An electron in a layer with a Coulomb-like wall potential and an electric field: hypervirial bounds

In effective atomic units, H = −½ d²/dz² + 1/z + 5z acts in the 1D continuum region 0 < z < 2, with ψ = 0 on both walls. The electric force is 5, towards the left wall. Use moments of the density to locate E, the lowest level, and its force on the wall at z = R = 2, meaning −∂E/∂R at fixed potential.

Bounds, including intermediate ones, are rounded outwards (lower ones down, upper ones up), and the e at which the search starts is rounded down. Gaps come from the printed numbers.

With z = 2x and e = 8E, u = ψ obeys −u″ + Qu = eu, where Q = 4/x + 80x. Let ∫u² dx = 1 and w = u′(1)². For g(0) = 0, the commutator with g∂ + ∂g gives ⟨Dg⟩ = g(1)w, where Dg = ½g‴ + 2(e − Q)g′ − Q′g. So
  g = x: w = 2e − 4⟨1/x⟩ − 240⟨x⟩
  g = x²: w = 4e⟨x⟩ − 12 − 400⟨x²⟩
  g = x³: w = 6e⟨x²⟩ + 3 − 20⟨x⟩ − 560⟨x³⟩
  g = x⁴: w = 8e⟨x³⟩ + 12⟨x⟩ − 28⟨x²⟩ − 720⟨x⁴⟩
  g = x⁵: w = 10e⟨x⁴⟩ + 30⟨x²⟩ − 36⟨x³⟩ − 880⟨x⁵⟩
  g = x⁶: w = 12e⟨x⁵⟩ + 60⟨x³⟩ − 44⟨x⁴⟩ − 1040⟨x⁶⟩
  g = x⁷: w = 14e⟨x⁶⟩ + 105⟨x⁴⟩ − 52⟨x⁵⟩ − 1200⟨x⁷⟩
  g = x⁸: w = 16e⟨x⁷⟩ + 168⟨x⁵⟩ − 60⟨x⁶⟩ − 1360⟨x⁸⟩
If Dg > 0 inside and g(1) ≤ 0, the two sides have opposite signs, so no level has that e. Dg is linear in e, so checking two energies excludes all between. The windows below are placed knowing the levels, from local-energy bounds.

Since 1/z + 5z ≥ 4.46, and the lowest level without it is at least 1.233, E ≥ 5.693. The search therefore starts at e = 45.

g = −4x² − 12x³ + 95x⁴ − 186x⁵ + 154x⁶ − 48x⁷ has g(1) = −1 and
  x·Dg = e(−16x² − 72x³ + 760x⁴ − 1860x⁵ + 1848x⁶ − 672x⁷) + 12x + 1380x² − 6640x³ + 22656x⁴ − 80216x⁵ + 166176x⁶ − 160160x⁷ + 57600x⁸.
At e = 45 that is 12x + 660x² − 9880x³ + 56856x⁴ − 163916x⁵ + 249336x⁶ − 190400x⁷ + 57600x⁸, which stays above 0.84x on 0 < x < 1, coming closest near x = 0.52.
At e = 48 that is 12x + 612x² − 10096x³ + 59136x⁴ − 169496x⁵ + 254880x⁶ − 192416x⁷ + 57600x⁸, which stays above 0.95x on 0 < x < 1, coming closest near x = 0.51.
This excludes 45 ≤ e ≤ 48.

g = −6x² − 19x³ + 306x⁴ − 954x⁵ + 1319x⁶ − 871x⁷ + 225x⁸ has g(1) = 0 and
  x·Dg = e(−24x² − 114x³ + 2448x⁴ − 9540x⁵ + 15828x⁶ − 12194x⁷ + 3600x⁸) + 15x + 4052x² − 34788x³ + 124124x⁴ − 369811x⁵ + 922612x⁶ − 1385260x⁷ + 1045200x⁸ − 306000x⁹.
At e = 66 that is 15x + 2468x² − 42312x³ + 285692x⁴ − 999451x⁵ + 1967260x⁶ − 2190064x⁷ + 1282800x⁸ − 306000x⁹, which stays above 0.45x on 0 < x < 1, coming closest near x = 0.49.
At e = 73 that is 15x + 2300x² − 43110x³ + 302828x⁴ − 1066231x⁵ + 2078056x⁶ − 2275422x⁷ + 1308000x⁸ − 306000x⁹, which stays above 1.5x on 0 < x < 1, coming closest near x = 0.78.
This excludes 66 ≤ e ≤ 73.

Local-energy bounds show that the lowest level is the only one between e = 48 and 66, with the next Δ ≈ 36.0 higher. For each degree of g, linear programs extend chains of excluded windows inwards from those two values until the steps become small, each aimed part of the way to the known level and checked exactly. On what is left, any g with g(1) = 1 puts w between the extremes of Dg.
degree | new windows | e ≥ | e ≤ | gap/Δ | w ≥ | w ≤ | seconds
4 | 0 | 48 | 66 | 0.50 | – | – | 0.03
6 | 0 | 48 | 66 | 0.50 | – | – | 0.04
8 | 12 | 50.2 | 59.5 | 0.26 | 0.0 | 5.4 | 0.3
10 | 14 | 54.5 | 57.3 | 0.078 | 2.4 | 4.0 | 0.4
12 | 12 | 55.6 | 57.0 | 0.039 | 3.20 | 3.85 | 0.4
14 | 16 | 56.13 | 56.87 | 0.021 | 3.44 | 3.82 | 0.7
16 | 9 | 56.35 | 56.86 | 0.014 | 3.56 | 3.82 | 0.6
The best of these give 7.043 ≤ E ≤ 7.108, and the force w/(2R³) = w/16 lies between 0.222 and 0.239.

The eigenfunction has e ≈ 56.832, ⟨1/x⟩ ≈ 3.0439, ⟨x⟩ ≈ 0.40703 and ⟨x²⟩ ≈ 0.19182 (uncertified), so the first relation reads w ≈ 113.664 − 12.176 − 97.687 ≈ 3.80.